Zero-point energy of ¹¹B¹²⁰Sn from local energies

The ⁴Σ⁻ state of ¹¹B¹²⁰Sn, not rotating and with electron spin ignored, is modelled in cm⁻¹ on the whole line by

H = −3.277 d²/dx² + V, V = 23090y² − 400y³ + 900y⁴, y = 1 − e⁻ˣ < 1.

Here x = 1.4(r − 2.186) for a bond length r in Å, and the reduced mass 10.083 u gives the kinetic coefficient K = 3.277. V was fitted to CCSD(T)/def2-TZVPP energies from 1.92 to 2.66 Å (rms error 1 cm⁻¹ about its unrounded minimum) and made to keep a single well outside that range; the rounded numbers define H.

Enclose the lowest eigenvalue E₀, and test the spectroscopic formulas for ¹¹B¹²⁰Sn against it. All claims are about this model, not about experiment.

Bounds, including any figure marked "at least", are rounded outwards (lower ones down, upper ones up). Slacks and percentages come from the printed numbers.

Expanding, V = 23090(x² − 1.017x³ + 0.6483x⁴ + …). Perturbation theory then gives levels Y₀₀ + ωₑ(v + ½) − ωₑxₑ(v + ½)², with ωₑ = 2√(3.277·23090) = 550.148816, ωₑxₑ = 3.172402 and Dunham's constant Y₀₀ = 0.054780.

A Morse curve D(y − η)² has levels (2v + 1)√(KD)(1 − η) − K(v + ½)². With D = 23045 and η = 0, V minus that curve is about 45y² − 400y³ + 900y⁴, which is at least 0 (lowest at y = 0.000). So

E₀ ≥ √(3.277·23045) − 3.277/4 ≥ 273.98.

For A = d/dx + W(y), H = K A†A + U with U = V − KW² + K(1 − y)dW/dy, so E₀ ≥ min U. A linear W repeats the Morse comparison. A term wy² in W would cancel the −400y³ at w ≈ −0.727, and keeps U bounded below for |w| < √(900/3.277) = 16.6. Take

W = −0.50865 + 83.965y − 0.726y²,
U ≈ 274.3055 + 0.001948y − 10.91y² − 0.4774y³ + 898.3y⁴.

U has minima 274.2724 at y = −0.078 and 274.2723 at y = 0.078, so E₀ ≥ 274.272. That removes 82% of the Morse bound's slack. It is still 0.064 under the best upper bound below, 274.3355985. In an uncertified grid solution the discarded K⟨A†A⟩ accounts for 4.0×10⁻⁵ cm⁻¹, and the rest is the mean of U above the bound.

From above, take φ = exp(−83.49x − 84e⁻ˣ). Integrating by parts, 168⟨yⁿ⁺¹⟩ = (1.02 − n)⟨yⁿ⟩ + n⟨yⁿ⁻¹⟩, so ⟨y⟩ = 0.006071, ⟨y²⟩ = 0.00595310374, ⟨y³⟩ = 3.7552×10⁻⁵ and ⟨y⁴⟩ = 0.00010586. The kinetic energy is 3.277·83.49/2, and

E₀ ≤ ⟨H⟩ ≈ 136.798365 + 137.457165 − 0.015021 + 0.095277, at most 274.33579.

The local energy Hφ/φ ≈ 274.416 + 5.505y − 32.51y² − 400y³ + 900y⁴ has variance σ² = 0.29690. Also V ≥ 23070(y − 0.0001)² − 1, which puts E₁ above 816.4. Temple's inequality, E₀ ≥ ⟨H⟩ − σ²/(E₁ − ⟨H⟩), then lowers ⟨H⟩ by 0.29690/(816.4 − 274.33579) ≈ 0.000548, to E₀ ≥ 274.33523.

Now multiply φ by a polynomial F(y). Any positive ψ gives Barta's bound E₀ ≥ min Hψ/ψ, which is the factorization with W = −ψ′/ψ; a linear program chooses F for it. Temple's bound uses the F of lowest energy (Ritz's). Each slack is the distance below 274.3355985, relative to the anharmonic shift |E₀ − ωₑ/2| = 0.739.

degree ≤ | Barta | slack | Temple | slack | Ritz (upper) | time
0 | 268.60 | 776% | 274.33523 | 0.050% | 274.33579 | 100 ms
2 | 273.87 | 63% | 274.33525 | 0.047% | 274.33575 | 400 ms
4 | 274.290 | 6.2% | 274.3355981 | 5.4×10⁻⁵% | 274.3355986 | 600 ms
6 | 274.33515 | 0.061% | 274.3355984 | 1.4×10⁻⁵% | 274.3355985 | 800 ms
8 | 274.335581 | 0.0024% | 274.3355984 | 1.4×10⁻⁵% | 274.3355985 | 1.2 s

Barta's certificate for degree ≤ 4 is F = 1 − 0.00125y + 0.016y² + 0.2579y³ + 0.076y⁴. Its local energy dips to 274.2903 at y = −0.078 and 274.2905 at y = 0.072, while φ has an rms width of 0.077 in y. Sturm's theorem shows that neither F nor (H − 274.29)(Fφ)/φ has a root with y ≤ 1.

Barta's bound passes Temple's for φ alone at degree 8. For ¹¹B¹²⁰Sn the best enclosure is 274.3355984 ≤ E₀ ≤ 274.3355985 cm⁻¹. Hence ωₑ/2 = 275.074 is too high by at least 0.73, ωₑ/2 − ωₑxₑ/4 = 274.2813 is too low by at least 0.054 and ωₑ/2 − ωₑxₑ/4 + Y₀₀ = 274.336088 is too high by at least 0.00048.

Gaps and ratios use the printed bounds unless stated. Intermediate decimals and uncertified values are each rounded from full precision. The final lower bound is the table's at degree 6, and the worked certificates are lower rungs.